A Schur complement for the transverse-field Ising model on a star with five arms

The bonds ⟨ij⟩ are 1–2, 1–3, 1–4, 1–5, 1–6. With Pauli matrices, H = Σ J ZᵢZⱼ − Σ h Xᵢ. Enclose the lowest eigenvalue E₀ for
  (a) J = −3; h = 2
  (b) J = 1; h = 1 on site 1 and 2 elsewhere
  (c) J = −3; h = 4

Bounds, including intermediate ones, are rounded outwards (lower ones down, upper ones up). Percentages come from the rounded numbers as printed.

(a) No off-diagonal element is positive, so by Perron–Frobenius some ground state is nonnegative and has every symmetry. Up to the site permutations (2 3 4 5 6) and (2 3), and flipping all spins, the amplitudes (with their weights) are ψ₁ on ↑↑↑↑↑↑ (2), ψ₂ on ↓↑↑↑↑↑ (2), ψ₃ on ↑↓↑↑↑↑ (10), ψ₄ on ↓↓↑↑↑↑ (10), ψ₅ on ↑↓↓↑↑↑ (20), ψ₆ on ↓↓↓↑↑↑ (20). The weight w counts the configurations that share an amplitude. H is symmetric for the squared norm Σ wψ², and ⟨H⟩ = Σ wψ(Hψ)/Σ wψ². On the amplitudes, H acts as
  (Hψ)₁ = −15ψ₁ − 2ψ₂ − 10ψ₃
  (Hψ)₂ = −2ψ₁ + 15ψ₂ − 10ψ₄
  (Hψ)₃ = −2ψ₁ − 9ψ₃ − 2ψ₄ − 8ψ₅
  (Hψ)₄ = −2ψ₂ − 2ψ₃ + 9ψ₄ − 8ψ₆
  (Hψ)₅ = −4ψ₃ − 3ψ₅ − 8ψ₆
  (Hψ)₆ = −4ψ₄ − 8ψ₅ + 3ψ₆

Single out ψ₁, which has the lowest diagonal entry. Call its index a, and write Hₐₖ for the coefficient of ψₖ in (Hψ)ₐ. The block Q of the other amplitudes has no positive off-diagonal element. So for any positive vector u, it exceeds the diagonal matrix of the ratios dₖ = (Qu)ₖ/uₖ by a sum of squares. Eliminating those amplitudes then proves H ≥ E, if E is below every dₖ and Σₖ HₐₖHₖₐ/(dₖ − E) ≤ Hₐₐ − E. With u = (1, 4, 1, 2, 1) the ratios are 5, −27/2, −9, −15, −17, and E = −18.92 passes:
  4/(5 + 18.92) + 20/(−27/2 + 18.92) ≤ 3.8573 ≤ −15 + 18.92 = 3.92.

With u = (3, 11, 2, 4, 2) the ratios are 25/3, −135/11, −13, −18, −17, and E = −18.41 passes:
  4/(25/3 + 18.41) + 20/(−135/11 + 18.41) ≤ 3.4084 ≤ −15 + 18.41 = 3.41.

For an upper bound, ψ = (19, 1, 6, 1, 2, 1) has Hψ = (−347, −33, −110, −13, −38, −17) and ⟨H⟩ = (−13186 − 66 − 6600 − 130 − 1520 − 340)/(722 + 2 + 360 + 10 + 80 + 20) ≤ −18.2931. Second-order perturbation theory, Hₐₐ − Σₖ HₐₖHₖₐ/(Hₖₖ − Hₐₐ), gives −15 − 2/15 − 10/3 ≈ −18.467, provably too low.

Hence −18.41 ≤ E₀ ≤ −18.2931, a gap of 3.5% of the trial energy's depth below the best unsymmetrized configuration (at −15). Numerically (uncertified) E₀ ≈ −18.3139, so the lower bound has 82% of the slack.

(b) Now
  (Hψ)₁ = 5ψ₁ − ψ₂ − 10ψ₃
  (Hψ)₂ = −ψ₁ − 5ψ₂ − 10ψ₄
  (Hψ)₃ = −2ψ₁ + 3ψ₃ − ψ₄ − 8ψ₅
  (Hψ)₄ = −2ψ₂ − ψ₃ − 3ψ₄ − 8ψ₆
  (Hψ)₅ = −4ψ₃ + ψ₅ − 7ψ₆
  (Hψ)₆ = −4ψ₄ − 7ψ₅ − ψ₆

Single out ψ₂. With u = (9, 10, 26, 13, 18) the ratios are −55/9, −59/5, −116/13, −153/13, −71/6, and E = −11.9 passes:
  1/(−55/9 + 11.9) + 20/(−116/13 + 11.9) ≤ 6.8911 ≤ −5 + 11.9 = 6.9.

For an upper bound, ψ = (3, 15, 4, 10, 5, 7) has Hψ = (−40, −178, −44, −120, −60, −82) and ⟨H⟩ = (−240 − 5340 − 1760 − 12000 − 6000 − 11480)/(18 + 450 + 160 + 1000 + 500 + 980) = −1315/111 ≤ −11.8468. Second-order perturbation theory gives −5 − 1/10 − 10 = −15.1, provably too low.

Hence −11.9 ≤ E₀ ≤ −11.8468, a gap of 0.78% of the trial energy's depth below the best unsymmetrized configuration (at −5). Numerically E₀ ≈ −11.8506, so the lower bound has 93% of the slack.

(c) Now
  (Hψ)₁ = −15ψ₁ − 4ψ₂ − 20ψ₃
  (Hψ)₂ = −4ψ₁ + 15ψ₂ − 20ψ₄
  (Hψ)₃ = −4ψ₁ − 9ψ₃ − 4ψ₄ − 16ψ₅
  (Hψ)₄ = −4ψ₂ − 4ψ₃ + 9ψ₄ − 16ψ₆
  (Hψ)₅ = −8ψ₃ − 3ψ₅ − 16ψ₆
  (Hψ)₆ = −8ψ₄ − 16ψ₅ + 3ψ₆

Single out ψ₁. With u = (3, 6, 3, 4, 3) the ratios are −5, −65/3, −19, −27, −79/3, and E = −28.16 passes:
  16/(−5 + 28.16) + 80/(−65/3 + 28.16) ≤ 13.0112 ≤ −15 + 28.16 = 13.16.

For an upper bound, ψ = (17, 3, 10, 3, 6, 4) has Hψ = (−467, −83, −266, −89, −162, −108) and ⟨H⟩ = (−15878 − 498 − 26600 − 2670 − 19440 − 8640)/(578 + 18 + 1000 + 90 + 720 + 320) ≤ −27.0454. Second-order perturbation theory gives −15 − 8/15 − 40/3 ≈ −28.867, provably too low.

Hence −28.16 ≤ E₀ ≤ −27.0454, a gap of 9.3% of the trial energy's depth below the best unsymmetrized configuration (at −15). Numerically E₀ ≈ −27.0572, so the lower bound has 99% of the slack.